A semiclassical series with a proved remainder for a deep well in five dimensions

(a) A particle in five dimensions has H = −∇² + V with V = g²F² and F = r⁵ + 2r (ħ²/2m = 1). E₀ is its lowest energy with angular momentum ℓ = 2. Enclose E₀ for every g > 0.
(b) As in (a), with ℓ = 3.

(a) Writing ψ = r²Yf(r), with Y a spherical harmonic, makes f a radial function in 9 dimensions, with ∇²f = f″ + 8f′/r and weight r⁸.

If exp(−∫W) decays, E₀ lies between the extremes of the local energy U = V + div W − W², where div W = W′ + 8W/r. With W = gF + W₁, U = g(div F − 2FW₁) + A, where A = div W₁ − W₁². F grows while the corrections stay bounded, so the decay is assured.

Here div F = 13r⁴ + 18, which is 18 where F = 0. W₁ = 13r³/(2(r⁴ + 2)) makes the bracket equal to that everywhere, and A = 13r²(r⁴ + 44)/(4(r⁴ + 2)²). Now
  (r⁴ + 2)²A = 13r⁶/4 + 143r² ≥ 0
  (r⁴ + 2)²(17 − A) = 17r⁸ − 13r⁶/4 + 68r⁴ − 143r² + 68 = r²(r² − 1)²(17r² + 123/4) + (225/2)(r² − 139/180)² + 263/288 ≥ 0
so 18g ≤ E₀ ≤ 18g + 17.

At three couplings, the last bounds on E₀ and their gap as a share of the energy itself are
g | lower | upper | numerical (uncertified) | gap
2 | 36.0 | 53.0 | 50.3 | 34%
8 | 144.0 | 161.0 | 152.1 | 11%
32 | 576.0 | 593.0 | 578.5 | 2.9%

(b) Writing ψ = r³Yf(r), with Y a spherical harmonic, makes f a radial function in 11 dimensions, with ∇²f = f″ + 10f′/r and weight r¹⁰.

If exp(−∫W) decays, E₀ lies between the extremes of the local energy U = V + div W − W², where div W = W′ + 10W/r.

Here div F = 15r⁴ + 22, which is 22 where F = 0. W₁ = 15r³/(2(r⁴ + 2)) makes the bracket equal to that everywhere, and A = 15r²(3r⁴ + 52)/(4(r⁴ + 2)²). Now
  (r⁴ + 2)²A = 45r⁶/4 + 195r² ≥ 0
  (r⁴ + 2)²(47/2 − A) = 47r⁸/2 − 45r⁶/4 + 94r⁴ − 195r² + 94 = r²(r² − 1)²(47r²/2 + 143/4) + 142(r² − 13/16)² + 33/128 ≥ 0
so 22g ≤ E₀ ≤ 22g + 47/2.

At three couplings, the last bounds on E₀ and their gap as a share of the energy itself are
g | lower | upper | numerical (uncertified) | gap
2 | 44.0 | 67.5 | 64.9 | 36%
8 | 176.0 | 199.5 | 188.8 | 12%
32 | 704.0 | 727.5 | 708.1 | 3.3%